The anatomy of a DQG certificate for BeBH₂ with Be–B at 3 Å, (7e, 10o)

The model geometry is planar C2v, with these bond lengths in Å: Be–B 1.79; each B–H 1.21. Angle: H1–B–H2 127°. From there Be–B is set to 3 Å, the pieces moving rigidly. H is the Coulomb Hamiltonian of 7 electrons in the 10 natural orbitals of a ²A₁ CASSCF/def2-SVP solution, with 2 inner orbitals (2 a₁) kept full. This finite model is defined by its integrals in double precision, and its lower bounds say nothing about the continuum.

Orbitals (C2v labels; main atomic weights; outer means beyond the valence shells):
1 (b₂): σ(B–H); B 2p 50%, H 1s 49%
2 (a₁): σ(B–H); H 1s 49%, B 2s 45%
3 (a₁): σ(Be–B); Be 2s 78%, B 2p 18%
4 (a₁): mixed; B 2p 50%, Be 2s 21%
5 (a₁): σ*(Be–B); Be 2p 84%, B 2p 9%
6 (b₁): Be 2pπ
7 (a₁): σ*(B–H); H 1s 49%, B 2s 33%
8 (b₂): σ*(B–H); H 1s 51%, B 2p 46%
9 (b₁): B 2pπ
10 (b₂): outer

The determinant Φ with occupations |2221000000⟩ and unpaired spins up lies at −40.2718 hartree. E is H's lowest doublet eigenvalue, in millihartree (mEh) from there, and −E will be called the correlation energy. Which spin and symmetry blocks of the D, Q and G conditions carry the lower bound, and which squares hold its slack?

Energy bounds are rounded outwards (lower ones down, upper ones up). The gaps and percentages that follow come from the printed numbers, except the channels' shares in Φ and Ψ, which are rounded to add up to 100%.

⟨H⟩ is linear in the one- and two-electron density matrices (the moments), so its minimum under conditions that every state obeys is a lower bound, here certified in interval arithmetic. The minimizing moments are called the optimum. With annihilators a, occupations n = a†a and their total N, ⟨B†B⟩ ≥ 0 for any linear combination B of monomials aa (D), a†a† (Q) or a†a (G). For aaa (T1) or a†aa (T2), the three-electron terms cancel in ⟨B†B + BB†⟩ ≥ 0. T2′ is ⟨B†B + CC†⟩ ≥ 0, where C is of type a†aa and B adds single annihilators to it. The moments are averaged over the doublet (Φ's and Ψ's below, too), and obey the sum rules ⟨S²⟩ = 3/4 and ⟨X(N − 7)⟩ = 0 for X = 1 or a†a. So the 7 electrons form 15/2 singlet and 27/2 triplet pairs, and the 13 holes 24 and 54. The singlet operators are P(p,q) = (a_p↑a_q↓ + a_q↑a_p↓)/√2, P(p,p) = a_p↑a_p↓ and C(p,q) = (a†_p↑a_q↑ + a†_p↓a_q↓)/√2, and the triplets are represented by R(p,q) = a_p↑a_q↑ and M(p,q) = a†_p↑a_q↓. Each condition thus splits into a singlet and a triplet channel, which are matrices with a row for each operator.

Full CI (3,556 ²A₁ functions) gives a state Ψ with the leading weights |2221000000⟩ 0.864, |2211100000⟩ 0.057, |2201020000⟩ 0.023, |2201200000⟩ 0.016, |2210020000⟩ 0.0098, |1121001100⟩ 0.0051 and occupations 1.974, 1.973, 1.847, 0.988, 0.095, 0.069, 0.021, 0.017, 0.011, 0.005. Ψ proves E ≤ −88.091 and is numerically exact, so a lower bound's gap to that is its own slack. DQG gives E ≥ −109.1 in 1.1 s, a gap of 21.009 mEh, or 24% of the correlation energy.

The multipliers found write H − L = Σ w B†B, with L the bound and w ≥ 0 in mEh, up to the sum rules and the spin average. So in Φ the squares add up to −L = 109.1 mEh. These are the largest, with the leading terms of each normalized B (all such details are uncertified).
block | terms of B that annihilate Φ | its other terms | w | ⟨B†B⟩ in Φ | product
G singlet A₁ | 0.37 C(6,6) − 0.36 C(1,10) − 0.30 C(2,7) + … | 0.31 C(3,3) − 0.22 C(2,2) − 0.16 C(1,1) + 0.13 C(4,4) + 0.11 C(4,3) + … | 1133 | 0.017 | 19.3
D singlet A₁ | 0.91 P(6,6) + 0.19 P(5,5) + … | 0.20 P(3,3) + 0.15 P(3,4) + … | 209 | 0.049 | 10.2
G singlet A₁ | 0.59 C(1,8) − 0.57 C(1,10) + 0.25 C(4,5) + … | 0.12 C(4,4) − 0.11 C(4,3) + 0.09 C(5,4) − 0.07 C(2,2) + 0.07 C(4,2) + … | 439 | 0.019 | 8.34
Q singlet A₁ | 0.82 P†(2,2) + 0.54 P†(1,1) + … | 0.09 P†(9,9) + 0.08 P†(7,7) + 0.06 P†(8,8) + 0.05 P†(10,10) + 0.04 P†(4,5) + … | 369 | 0.022 | 8.12
That is 42% of the sum.

In Ψ they add up to the gap, and the bound would be exact if every B annihilated Ψ. These are the largest there.
block | terms of B that annihilate Φ | its other terms | w | ⟨B†B⟩ in Ψ | product
G singlet B₂ | 0.48 C(1,7) − 0.41 C(2,1) − 0.35 C(1,2) + … | 0.05 C(7,1) − 0.03 C(8,4) + 0.02 C(10,4) − 0.02 C(10,2) + 0.02 C(8,3) + … | 656 | 0.0021 | 1.38
G singlet A₁ | 0.59 C(1,8) − 0.57 C(1,10) + 0.25 C(4,5) + … | 0.12 C(4,4) − 0.11 C(4,3) + 0.09 C(5,4) − 0.07 C(2,2) + 0.07 C(4,2) + … | 439 | 0.0026 | 1.14
G triplet A₁ | 0.66 M(3,5) − 0.36 M(2,2) − 0.28 M(6,6) + … | 0.13 M(4,4) − 0.09 M(5,3) + 0.03 M(4,3) + … | 288 | 0.0036 | 1.04
G singlet A₁ | 0.37 C(6,6) − 0.36 C(1,10) − 0.30 C(2,7) + … | 0.31 C(3,3) − 0.22 C(2,2) − 0.16 C(1,1) + 0.13 C(4,4) + 0.11 C(4,3) + … | 1133 | 0.00090 | 1.02
That is 22% of the sum.

Each channel's share of those two sums, over all its squares before rounding, and the bound without it:
channel | rows | in Φ | in Ψ | E ≥ without it | factor on the gap
D singlet | 55 | 23% | 16% | −133.4 | ×2.16
D triplet | 45 | < 1% | 7% | −112.4 | ×1.16
Q singlet | 55 | 12% | 8% | −113.9 | ×1.23
Q triplet | 45 | < 1% | < 1% | −109.1 | ×1.00
G singlet | 100 | 48% | 41% | −653 | ×26.9
G triplet | 100 | 17% | 28% | −126.2 | ×1.81

Without the G singlet, the optimum violates G, for example on orbitals 2 [σ(B–H)], 3 [σ(Be–B)], 6 [Be 2pπ] and 9 [B 2pπ]. Take B₁ = a†₆↑a₂↑ and B₂ = a†₃↑a₉↑.
rounded mean of | Ψ | optimum
B₁†B₁ = n₂↑(1−n₆↑) = n₂↑ − n₂↑n₆↑ | 0.952 | 0.259
B₂†B₂ = (1−n₃↑)n₉↑ = n₉↑ − n₃↑n₉↑ | 0.001 | −0.027
B₁†B₂ = a†₂↑a₆↑a†₃↑a₉↑ = a†₂↑a†₃↑a₉↑a₆↑ | −0.005 | −0.221
The last column's −0.027 for B₂ is already impossible, and the cross term makes it worse. For B = B₁ + B₂, ⟨B†B⟩ = 0.259 − 0.027 − 2×0.221 = −0.210, against 0.943 in Ψ.

Without the D singlet, the optimum violates D, for example on orbitals 4 [mixed] and 6 [Be 2pπ]. Take B₁ = a₆↓a₆↑ and B₂ = a₄↓a₄↑.
rounded mean of | Ψ | optimum
B₁†B₁ = n₆↑n₆↓ | 0.034 | −0.002
B₂†B₂ = n₄↑n₄↓ | 0.003 | −0.006
B₁†B₂ = a†₆↑a†₆↓a₄↓a₄↑ | −0.002 | −0.054
The last column's −0.006 for B₂ is already impossible, and the cross term makes it worse. For B = B₁ + B₂, ⟨B†B⟩ = −0.002 − 0.006 − 2×0.054 = −0.116, against 0.033 in Ψ.

Without the G triplet, the optimum violates G, for example on orbital 2 [σ(B–H)]. For B = a†₂↑a₂↓, B†B = (1−n₂↑)n₂↓ = n₂↓ − n₂↑n₂↓ has the mean 0.006 in Ψ, but −0.020 in that optimum.

Without the Q singlet, the optimum violates Q, for example on orbitals 3 [σ(Be–B)] and 4 [mixed]. Take B₁ = a†₃↑a†₃↓ and B₂ = a†₄↑a†₄↓.
rounded mean of | Ψ | optimum
B₁†B₁ = (1−n₃↑)(1−n₃↓) = 1 − n₃↑ − n₃↓ + n₃↑n₃↓ | 0.041 | 0.067
B₂†B₂ = (1−n₄↑)(1−n₄↓) = 1 − n₄↑ − n₄↓ + n₄↑n₄↓ | 0.014 | 0.045
B₁†B₂ = a₃↓a₃↑a†₄↑a†₄↓ = a†₄↑a†₄↓a₃↓a₃↑ | 0.000 | −0.067
In the last column the cross term's size exceeds the Cauchy–Schwarz limit √(0.067×0.045) = 0.055. For B = B₁ + B₂, ⟨B†B⟩ = 0.067 + 0.045 − 2×0.067 = −0.022, against 0.055 in Ψ.

Without the D triplet, the optimum violates D, for example on orbitals 3 [σ(Be–B)], 4 [mixed] and 5 [σ*(Be–B)]. Take B₁ = a₄↑a₃↑ and B₂ = a₅↑a₄↑.
rounded mean of | Ψ | optimum
B₁†B₁ = n₃↑n₄↑ | 0.4490 | 0.4377
B₂†B₂ = n₄↑n₅↑ | 0.0133 | 0.0020
B₁†B₂ = −n₄↑a†₃↑a₅↑ | 0.0520 | 0.0468
In the last column the cross term's size exceeds the Cauchy–Schwarz limit √(0.4377×0.0020) = 0.0296. For B = B₁ − 7B₂, ⟨B†B⟩ = 0.4377 + 49×0.0020 − 14×0.0468 = −0.1195, against 0.3727 in Ψ.

Dropping a single symmetry block of G gives these lower bounds, and factors on the gap.
symmetry | rows | singlet | triplet
A₁ | 38 | −617 (×25.2) | −124.0 (×1.71)
A₂ | 12 | −109.1 (×1.00) | −109.1 (×1.00)
B₁ | 20 | −116.0 (×1.33) | −109.1 (×1.00)
B₂ | 30 | −121.8 (×1.60) | −110.5 (×1.07)

Adding three-index channels to DQG, one at a time:
added | rows | E ≥ | gap closed | seconds
T1 doublet | 330 | −102.20 | 33% | 2.1
T1 quartet | 120 | −108.7 | 1.9% | 1.3
T2′ doublet | 1010 | −88.843 | 96% | 14
T2′ quartet | 450 | −99.03 | 48% | 3.3
all four | 1910 | −88.809 | 97% | 18